Spin conditions in density-matrix bounds: dichlorocarbene (CCl₂), (6e, 6o)

The model geometry, chosen for the triplet, is C2v, with these bond lengths in Å: each C–Cl 1.68. Angle: Cl1–C–Cl2 128°. H is the Coulomb Hamiltonian of 6 electrons in the 6 natural orbitals of a CASSCF/def2-TZVP solution, averaged equally over ³B₁ and ¹A₁, with 17 inner orbitals (7 a₁, 2 a₂, 2 b₁, 6 b₂) kept full. This finite model is defined by its integrals in double precision, and its lower bounds say nothing about the continuum.

Orbitals (C2v labels; main atomic weights):
1 (b₂): σ(C–Cl); Cl 3p 61%, C 2p 37%
2 (a₁): σ(C–Cl); Cl 3p 52%, C 2s 39%
3 (a₁): on C; C 2p 56%, C 2s 29%
4 (b₁): π*(C–Cl); C 2p 85%, Cl 3p 13%
5 (a₁): σ*(C–Cl); Cl 3p 41%, C 2p 26%
6 (b₂): σ*(C–Cl); C 2p 50%, Cl 3p 34%

The determinant Φ with occupations |221100⟩ and unpaired spins up lies at −956.7879 hartree. E is H's lowest triplet eigenvalue, in millihartree (mEh) from there, and −E will be called the correlation energy. How much does each way of imposing the spin tighten the lower bound, and can the bounds order the triplet and the singlet of this H?

Energy bounds are rounded outwards (lower ones down, upper ones up). The gaps and percentages that follow come from the printed numbers.

⟨H⟩ is linear in the one- and two-electron density matrices (the moments), so its minimum under conditions that every state obeys is a lower bound, here certified in interval arithmetic. The minimizing moments are called the optimum. With annihilators a, occupations n = a†a and their total N, ⟨B†B⟩ ≥ 0 for any linear combination B of monomials aa (D), a†a† (Q) or a†a (G). For aaa (T1) or a†aa (T2), the three-electron terms cancel in ⟨B†B + BB†⟩ ≥ 0. T2′ is ⟨B†B + CC†⟩ ≥ 0, where C is of type a†aa and B adds single annihilators to it.

Full CI (51 ³B₁ functions) gives a state Ψ with the leading weights |221100⟩ 0.974, |111111⟩ 0.0076, |201120⟩ 0.0041, |021102⟩ 0.0036, |211110⟩ 0.0026, |021120⟩ 0.0018 and occupations 1.977, 1.978, 0.999, 1.000, 0.027, 0.020. Ψ proves E ≤ −36.787 and is numerically exact, so a lower bound's gap to that is its own slack. The lowest singlet (¹A₁, led by |222000⟩ 0.928, |220200⟩ 0.045) is at most −38.038, the lowest quintet (⁵A₂, led by |121110⟩ 0.892, |211101⟩ 0.087) is at most 478.8 and the lowest septet (⁷B₁, led by |111111⟩ 1.00) is at most 1112.0.

With only ⟨X(N − 6)⟩ = 0, for X = 1 or a†a, every spin is admitted, so the singlet caps the bound at −38.038. ⟨X(S_z − 1)⟩ = 0 admits every S ≥ 1. ⟨S²⟩ = 2 on spin-averaged moments admits mixtures, such as 2/3 singlet and 1/3 quintet (2/3×0 + 1/3×6 = 2). Those trial states give 2/3×(−38.038) + 1/3×478.8 ≈ 134.2, which is above E, so this mixture does no harm. One can also fix ⟨S²⟩ together with any S_z of the triplet. In the top component, S_z = 1, which is Ψ's and has 4 ↑ and 2 ↓ electrons, ⟨S₋S₊⟩ = 2 − 1×2 = 0, so ⟨XS₊⟩ = 0 as well.

Lower bounds on E, with gaps over the correlation energy:
imposed | moments | DQG | DQG+T1 | DQG+T1+T2′ | seconds | ⟨S²⟩ at DQG
no spin | 135 | −52.75 (43%) | −43.09 (17%) | −38.247 (4.0%) | 0.06/0.1/0.4 | 1.00
S², averaged | 135 | −48.37 (31%) | −38.475 (4.6%) | −37.063 (0.75%) | 0.06/0.1/0.4 | 2.00
S_z = 1 alone | 314 | −38.763 (5.4%) | −36.953 (0.45%) | −36.798 (0.030%) | 0.2/0.3/1.3 | 2.00
S², S_z = 0 | 314 | −47.43 (29%) | −38.107 (3.6%) | −36.974 (0.51%) | 0.1/0.3/1.2 | 2.00
S², S_z = 1, S₊ | 314 | −38.651 (5.1%) | −36.948 (0.44%) | −36.797 (0.027%) | 0.2/0.3/1.4 | 2.00

The top component closes 84% of the averaged DQG gap. In a true triplet, the projection theorem gives that component's n↑, n↓ = n/2 ± 1/2 ⟨s·S⟩ for an orbital with occupation n and spin s. At the DQG optima (uncertified):
orbital | n↑, n↓ in Ψ | top component | averaged n | averaged ⟨s·S⟩ | implied n↑, n↓
1 | 0.989, 0.988 | 0.989, 0.986 | 1.970 | 0.007 | 0.989, 0.982
2 | 0.991, 0.987 | 0.991, 0.986 | 1.970 | −0.002 | 0.984, 0.986
3 | 0.997, 0.002 | 0.996, 0.003 | 1.012 | 0.992 | 1.002, 0.010
4 | 0.998, 0.002 | 0.997, 0.003 | 0.986 | 0.993 | 0.990, −0.004
5 | 0.014, 0.012 | 0.016, 0.012 | 0.034 | 0.005 | 0.020, 0.015
6 | 0.010, 0.009 | 0.012, 0.009 | 0.027 | 0.005 | 0.016, 0.011
No triplet has n₃↑ = 1.002 or n₄↓ = −0.004.

Even in the top component, the DQG optimum violates T1, for example on orbitals 1, 2 [σ(C–Cl)], 3 [on C] and 5, 6 [σ*(C–Cl)]. Take B₁ = a₆↑a₅↑a₃↓, B₂ = a₆↑a₂↓a₂↑ and B₃ = a₆↑a₁↓a₁↑ (braces are anticommutators).
rounded mean of | Ψ | DQG
{B₁†, B₁} = n₃↓n₅↑n₆↑ + (1−n₃↓)(1−n₅↑)(1−n₆↑) = 1 − n₃↓ − n₅↑ − n₆↑ + n₃↓n₅↑ + n₃↓n₆↑ + n₅↑n₆↑ | 0.9757 | 0.9770
{B₂†, B₂} = n₂↑n₂↓n₆↑ + (1−n₂↑)(1−n₂↓)(1−n₆↑) | 0.0090 | 0.0090
{B₃†, B₃} = n₁↑n₁↓n₆↑ + (1−n₁↑)(1−n₁↓)(1−n₆↑) | 0.0031 | 0.0020
{B₁†, B₂} = [n₆↑ + (1−n₆↑)]a†₃↓a†₅↑a₂↓a₂↑ = a†₃↓a†₅↑a₂↓a₂↑ | 0.0037 | −0.0128
{B₁†, B₃} = [n₆↑ + (1−n₆↑)]a†₃↓a†₅↑a₁↓a₁↑ = a†₃↓a†₅↑a₁↓a₁↑ | 0.0251 | 0.0334
{B₂†, B₃} = [n₆↑ + (1−n₆↑)]a†₂↑a†₂↓a₁↓a₁↑ = a†₂↑a†₂↓a₁↓a₁↑ | 0.0043 | 0.0045
For B = B₁ + 7B₂ − 15B₃, the last column gives ⟨B†B + BB†⟩ = 0.9770 + 49×0.0090 + 225×0.0020 − 14×0.0128 − 30×0.0334 − 210×0.0045 = −0.2582, against 0.5100 in Ψ. Alone, this 3×3 block gives E ≥ −38.600, closing 2.7% of the gap.

There too, the DQG optimum violates T2, for example on orbitals 1, 2 [σ(C–Cl)], 3 [on C] and 5, 6 [σ*(C–Cl)]. Take B₁ = a†₃↑a₆↓a₅↓, B₂ = a†₅↑a₅↓a₁↓ and B₃ = a†₆↑a₅↓a₂↓.
rounded mean of | Ψ | DQG
{B₁†, B₁} = (1−n₃↑)n₅↓n₆↓ + n₃↑(1−n₅↓)(1−n₆↓) = n₃↑ − n₃↑n₅↓ − n₃↑n₆↓ + n₅↓n₆↓ | 0.9790 | 0.9790
{B₂†, B₂} = n₁↓(1−n₅↑)n₅↓ + (1−n₁↓)n₅↑(1−n₅↓) | 0.0070 | 0.0066
{B₃†, B₃} = n₂↓n₅↓(1−n₆↑) + (1−n₂↓)(1−n₅↓)n₆↑ | 0.0030 | 0.0021
{B₁†, B₂} = −[n₅↓ + (1−n₅↓)]a†₅↑a†₆↓a₃↑a₁↓ = −a†₅↑a†₆↓a₃↑a₁↓ | −0.0263 | −0.0233
{B₁†, B₃} = −[n₅↓ + (1−n₅↓)]a†₆↑a†₆↓a₃↑a₂↓ = −a†₆↑a†₆↓a₃↑a₂↓ | −0.0013 | −0.0153
{B₂†, B₃} = −[n₅↓ + (1−n₅↓)]a†₁↓a†₆↑a₅↑a₂↓ = −a†₁↓a†₆↑a₅↑a₂↓ | −0.0039 | −0.0039
For B = B₁ + 12B₂ + 20B₃, the last column gives ⟨B†B + BB†⟩ = 0.9790 + 144×0.0066 + 400×0.0021 − 24×0.0233 − 40×0.0153 − 480×0.0039 = −0.2738, against 0.6318 in Ψ. Alone, this 3×3 block gives E ≥ −38.637, closing 0.8% of the gap.

With averaged moments, the DQG optimum violates T1, for example on orbitals 1 [σ(C–Cl)], 4 [π*(C–Cl)] and 6 [σ*(C–Cl)]. For B = a₆↑a₄↓a₁↑, {B†, B} = n₁↑n₄↓n₆↑ + (1−n₁↑)(1−n₄↓)(1−n₆↑) = 1 − n₁↑ − n₄↓ − n₆↑ + n₁↑n₄↓ + n₁↑n₆↑ + n₄↓n₆↑ has the mean 0.003 in the averaged Ψ, but −0.003 in that optimum.

The singlet is bounded with averaged moments and ⟨S²⟩ = 0. With the top component's bounds and the two trial energies, that encloses its height above the triplet.
conditions | singlet ≥ | at least | at most
DQG | −45.06 | −45.06 − (−36.787) = −8.273 | −38.038 − (−38.651) = 0.613
DQG+T1 | −39.986 | −39.986 − (−36.787) = −3.199 | −38.038 − (−36.948) = −1.090
DQG+T1+T2′ | −38.111 | −38.111 − (−36.787) = −1.324 | −38.038 − (−36.797) = −1.241
DQG+T1 proves that the singlet is the lower of the two in these orbitals, and the last rung pins the splitting to a width of 0.083, or 6.6% of the trial energies' difference.